A particle in a floor plan of eleven rectangles

· A · · ·
B C D · E
F G H I J
K · · · ·

The columns are 1, 1, 2, 2 and 2 wide, and the rows, from the top, 2, 2, 4 and 2 high. Bound the lowest eigenvalue λ of the continuum −∇² in the lettered region, with ψ = 0 on its walls. How is the kinetic energy shared between the directions?

Bounds, including the ranges in percent, are rounded outwards (lower ones down, upper ones up). Gaps and those ranges come from the printed bounds.

Enlarging the region lowers λ, so the enclosing 8×10 box gives λ ≥ π²(1/64 + 1/100) ≥ 0.2529. Rounding it into a disc of the same area 48 also lowers it (Faber–Krahn), so λ ≥ 2.4048²π/48 ≥ 0.3785. Along a wall-to-wall chord of length ℓ, the kinetic energy is at least π²/ℓ² per unit probability. Summed over the axis-parallel chords through a point, 1/ℓ² is 1/64 + 1/64 = 1/32 in F and G; 1/64 + 1/36 = 25/576 in H and J; 1/64 + 1/16 = 5/64 in B, C and I; 1/36 + 1/16 = 13/144 in D; 1/36 + 1/4 = 5/18 in E; 1/64 + 1 = 65/64 in A and K. So λ ≥ π²/32 ≥ 0.3084.

The inscribed 8×4 rectangle FGHIJ gives λ ≤ 5π²/64 ≤ 0.7711. A better trial state mixes the normalized ground states of two rectangles, each extended by zero: u₁ on FGHIJ (8×4, level 0.7711) and u₂ on BCDFGH (4×6, level 0.8911). Where they overlap, (∫uᵢuⱼ, ∫∇uᵢ·∇uⱼ) is (0.486, 0.209) for u₁u₂. These are rounded to the safe side, and ψ = 5u₁ + 3u₂ has ∫ψ² ≥ 48.58 and ∫|∇ψ|² ≤ 33.5674, so λ ≤ 0.6910.

Hersch's method gives each shared edge its own number p, and adds p∫ψ² over that edge to the energy on one side and −p∫ψ² on the other, which changes nothing in total. Each rectangle then separates into intervals with these Robin coefficients at their ends (∞ at walls), and λ is at least the lowest rectangle's level. The table gives each interval's two coefficients and its ground state, with rounded constants and coordinates measured within the rectangle, and adds up the exact levels, each rounded down.

rectangle | x ends: ground state | y ends: ground state | level ≥
A | (∞, ∞): sin(πx) | (−3.04, ∞): sinh(3.04(2−y)) | 9.869 − 9.242 = 0.627
B | (∞, −0.92): sin(0.486x) | (−0.23, ∞): sin(0.603(2−y)) | 0.236 + 0.363 = 0.599
C | (0.92, −0.18): cos(0.677x − 0.94) | (−0.32, 3.04): sin(0.367(2−y) + 0.12) | 0.457 + 0.134 = 0.591
D | (0.18, ∞): sin(0.886(2−x)) | (−0.62, ∞): sinh(0.435(2−y)) | 0.784 − 0.189 = 0.595
E | (∞, ∞): sin(πx/2) | (−1.38, ∞): sinh(1.37(2−y)) | 2.467 − 1.873 = 0.594
F | (∞, −0.87): sin(0.616x) | (3.04, 0.23): sin(0.469y + 0.15) | 0.380 + 0.219 = 0.599
G | (0.87, −0.26): sin(0.564x + 0.57) | (∞, 0.32): sin(0.529y) | 0.317 + 0.279 = 0.596
H | (0.26, 0.25): cos(0.484x − 0.49) | (∞, 0.62): sin(0.594y) | 0.234 + 0.353 = 0.587
I | (−0.25, 0.4): sinh(0.151(2−x) + 0.40) | (∞, ∞): sin(πy/4) | −0.023 + 0.616 = 0.593
J | (−0.4, ∞): sin(0.380(2−x)) | (∞, 1.38): sin(0.672y) | 0.144 + 0.451 = 0.595
K | (∞, ∞): sin(πx) | (∞, −3.04): sinh(3.04y) | 9.869 − 9.242 = 0.627

Hence λ ≥ 0.587, set by H. Subdividing tightens this. Each row below uses the optimal p on its grid for the lower bound, and Rayleigh–Ritz with piecewise biquadratic functions for the upper one. Graded parts grow as 1:3:5:… from both ends.

parts per side | numbers p | functions | lower | upper | gap/upper | time
1 | 12 | 25 | 0.591 | 0.643 | 8.1% | 7 ms
2 equal | 68 | 137 | 0.606 | 0.635 | 4.6% | 20 ms
4 equal | 312 | 625 | 0.617 | 0.632 | 2.4% | 40 ms
8 equal | 1328 | 2657 | 0.6242 | 0.6302 | 0.95% | 0.1 s
8 graded | 1328 | 2657 | 0.6267 | 0.6297 | 0.48% | 0.1 s
16 graded | 5472 | 10945 | 0.62866 | 0.62951 | 0.14% | 0.6 s

The certificate's 0.587 closes 83% of the gap between Faber–Krahn's 0.3785 and the upper bound 0.62951.

Let T be the ground state's kinetic energy along the x axis. Multiplying that term by t is the same as dividing lengths along the axis by √t, and the new level is at most 0.62951 + (t − 1)T.

t | lower | upper | hence
0.25 | 0.38547 | 0.38611 | T ≤ 0.326
0.64 | 0.5317 | 0.5329 | T ≤ 0.272
0.81 | 0.5802 | 0.5816 | T ≤ 0.260
1.21 | 0.6757 | 0.6773 | T ≥ 0.219
1.44 | 0.7238 | 0.7254 | T ≥ 0.214
4 | 1.1697 | 1.1713 | T ≥ 0.180

With 0.62866 ≤ λ ≤ 0.62951, T is 34% to 42% of λ along x (the best trial state has 37.9%).